Relaxation rate of the Fredrickson–Andersen chain with a softened constraint

In equilibrium the sites of an infinite chain independently hold 0 or 1, with probabilities 4/5 and 1/5. Site i is redrawn at rate 1 if at least one of the sets {i − 1} and {i + 1} holds only 1's, and at rate 1/10 otherwise. Bound the generator's gap Δ.

All bounds are rounded outwards (lower ones down, upper ones up). The percentage width comes from the printed bounds, as does the percentage after “at least”, which is rounded down.

Minus the generator is H = Σhᵢ, where hᵢ = g(1 − average over site i), and the rate g depends on the context, which is written with a dot for that site. Comparison with independent sites gives Δ ≥ 1/10.

On 2 free sites (in parentheses) between fixed ones, the nonzero blocks of H are
0(00,01,10,11)0: [[2,−1,−1,0], [−4,14,0,−10], [−4,0,14,−10], [0,−40,−40,80]]/50, characteristic polynomial x(25x − 7)(25x² − 48x + 5), eigenvalues 0, (24 − √451)/25, 7/25, (24 + √451)/25
0(00,01,10,11)1 (and 1 more with this spectrum): [[11,−10,−1,0], [−40,50,0,−10], [−4,0,14,−10], [0,−40,−40,80]]/50, eigenvalues 0, 1/5, 1, 19/10
1(00,01,10,11)1: [[2,−1,−1,0], [−4,5,0,−1], [−4,0,5,−1], [0,−4,−4,8]]/5, eigenvalues 0, 1 (×2), 2

On 3 free sites, the slowest blocks of H are
0(000,001,010,011,100,101,110,111)0: [[3,−1,−1,0,−1,0,0,0], [−4,15,0,−10,0,−1,0,0], [−4,0,24,−10,0,0,−10,0], [0,−40,−40,90,0,0,0,−10], [−4,0,0,0,15,−1,−10,0], [0,−4,0,0,−4,18,0,−10], [0,0,−40,0,−40,0,90,−10], [0,0,0,−40,0,−40,−40,120]]/50, eigenvalues 0, 0.118, 1/5, 0.306, 0.387, …
0(000,001,010,011,100,101,110,111)1 (and 1 more with this spectrum): [[12,−10,−1,0,−1,0,0,0], [−40,51,0,−10,0,−1,0,0], [−4,0,24,−10,0,0,−10,0], [0,−40,−40,90,0,0,0,−10], [−4,0,0,0,24,−10,−10,0], [0,−4,0,0,−40,54,0,−10], [0,0,−40,0,−40,0,90,−10], [0,0,0,−40,0,−40,−40,120]]/50, eigenvalues 0, 0.154, 0.332, 1, 1.20, …

A short certificate, checked exactly, is M = 0.5{h₁,h₂} + 0.5{h₂,h₃} + {h₁,h₃} + ΣᵢΣ_P aᵢ(P) g(P) Pᵢ ≥ 0, where h = Σg(P) P, with one projector P for each context:
context | g | a₁, a₂, a₃ | g − Σa
0·0 | 1/10 | 0.05, −0.12, 0.05 | 0.12
0·1 | 1 | 0.2, 0.55, 0.13 | 0.12
1·0 | 1 | 0.1, 0.57, 0.21 | 0.12
1·1 | 1 | 0.35, 0.23, 0.3 | 0.12
The anticommutators have total weight 1 at each distance up to 2, as in H², and farther terms commute and have products ≥ 0. So the translates of M add up to at most H² − 0.12H, and Δ ≥ 0.12.

Upper bounds. A test function Σₓe^(ikx)uₓ gives Δ ≤ f/S, its Dirichlet form over its variance, per site. Below, [w] is 1 where the string w occurs and 0 elsewhere. For u = [00000] at k = 0, f sums probability × rate × |change|² over one direction of each move that contributes: 0000(1→0)0000 0.0336 × 2/25 × 25; 0000(1→0)0001 0.00839 × 2/25 × 16; 0000(1→0)001 0.0105 × 2/25 × 9; 0000(1→0)01 0.0131 × 2/25 × 4; 0000(1→0)1 256/15625 × 4/5 × 1; 1000(1→0)0000 0.00839 × 2/25 × 16; 1000(1→0)0001 0.00210 × 2/25 × 9; 1000(1→0)001 0.00262 × 2/25 × 4; 1000(1→0)01 256/78125 × 2/25 × 1; 100(1→0)0000 0.0105 × 2/25 × 9; 100(1→0)0001 0.00262 × 2/25 × 4; 100(1→0)001 256/78125 × 2/25 × 1; 10(1→0)0000 0.0131 × 2/25 × 4; 10(1→0)0001 256/78125 × 2/25 × 1; 1(1→0)0000 256/15625 × 4/5 × 1. S is the Fourier sum of the covariances at all distances, and both come from unrounded values. The best few distinct bounds from each length of string, with k the best multiple of π/2 or π/3 for each u:
u | mean | covariance at distance 0, 1, … | k | S | f | Δ ≤
[0] | 4/5 | 4/25 | 0 | 4/25 | 212/3125 | 53/125
[00] | 16/25 | 144/625, 64/625 | 0 | 272/625 | 288/3125 | 18/85
[01] | 4/25 | 84/625, −16/625 | 0 | 52/625 | 52/3125 | 1/5
[000] | 64/125 | 0.250, 0.147, 0.0655 | 0 | 2112/3125 | 0.113 | 0.168
[001] | 16/125 | 0.112, −256/15625, −256/15625 | 0 | 144/3125 | 1344/78125 | 28/75
[0000] | 256/625 | 0.242, 0.160, 0.0944, 0.0419 | 0 | 0.8343 | 0.1309 | 0.157
[00000] | 1024/3125 | 0.220, 0.155, 0.102, 0.0604, … | 0 | 0.909 | 0.142 | 0.157
[000000] | 0.262 | 0.193, 0.141, 0.0991, 0.0655, … | 0 | 0.916 | 0.147 | 0.161
Optimizing u on 2, 3, 7, 9 sites (2, 4, 64, 256 parameters, 0.4 s) gives Δ ≤ 0.162, 0.1436, 0.139499, 0.139491 at k = 0.

Lower bounds. Let εₘ be the least nonzero level of m consecutive terms with the worst fixed boundary. Terms more than 1 apart commute, so their products are ≥ 0, and ‖h‖ ≤ 1. Squaring the block and adding its translates, as Knabe did, then gives Δ ≥ (mεₘ − 1)/(m − 1). Gosset and Mozgunov's weights j(m + 1 − j) on the terms give (75/77)(ε₈ − 1/15) at m = 8. More flexibly, a semidefinite program makes Σᵢⱼhᵢhⱼ/(m − |i − j|) − γΣhᵢ/m + Y⊗1 − 1⊗Y ≥ 0 on the block, where Y acts on the excited states of m − 1 terms, within each class of strings that they connect. Over all translates Y cancels and only distant products are missing, so H² ≥ γH and Δ ≥ γ.
m | largest matrix | εₘ ≥ | that boundary | Knabe | Gosset–Mozgunov | unknowns in Y | γ | seconds
2 | 4 | 0.1105 | 0…0 | none | none | 4 | fails (≈ −0.074) | 0.01
3 | 8 | 0.1183 | 0…0 | none | none | 24 | 0.1315 | 0.02
4 | 16 | 0.1232 | 0…0 | none | none | 112 | 0.1376 | 0.04
5 | 32 | 0.1261 | 0…0 | none | none | 480 | 0.13909 | 0.1
6 | 64 | 0.1279 | 0…0 | none | 0.0215 | 1984 | 0.139403 | 2
7 | 128 | 0.1291 | 0…0 | none | 0.0457 | 8064 | 0.139469 | 67
8 | 256 | 0.1299 | 0…0 | 0.0056 | 0.0615 | – | not run | 0.2

What mattered at m = 6. Each version of that inequality is limited by a worst block state (uncertified), whose products at distance 0, 1, … add up to about the best γ, in units of its energy. With Y = 0 it has 30, 15, 5, 5, 15, 30% of its energy on successive terms, whereas Y forces equal shares.
version | % of its energy in the leading contexts | products by distance | γ
Y = 0 | 0·0: 74.2, 0·1: 12.3, 1·0: 12.3, 1·1: 1.2 | 0.333, −0.233, 0.011, 0.001, ≈0, ≈0 | 0.111
no products beyond distance 1 | 0·0: 63, 0·1: 13, 1·0: 13, 1·1: 11 | 0.4392, −0.3626 | 0.0766
full | 0·0: 87, 0·1: 5, 1·0: 5, 1·1: 3 | 0.217, −0.111, 0.030, 0.003, 0.001, 0.0002 | 0.139403

So 0.139469 ≤ Δ ≤ 0.139491, a width of 0.016% of the upper bound. The level ε₈ ≤ 0.1300, with 17, 14, 11, 8, 8, 11, 14, 17% of its energy on successive terms, lies at least 6.7% below Δ: the ends put it inside the bulk gap.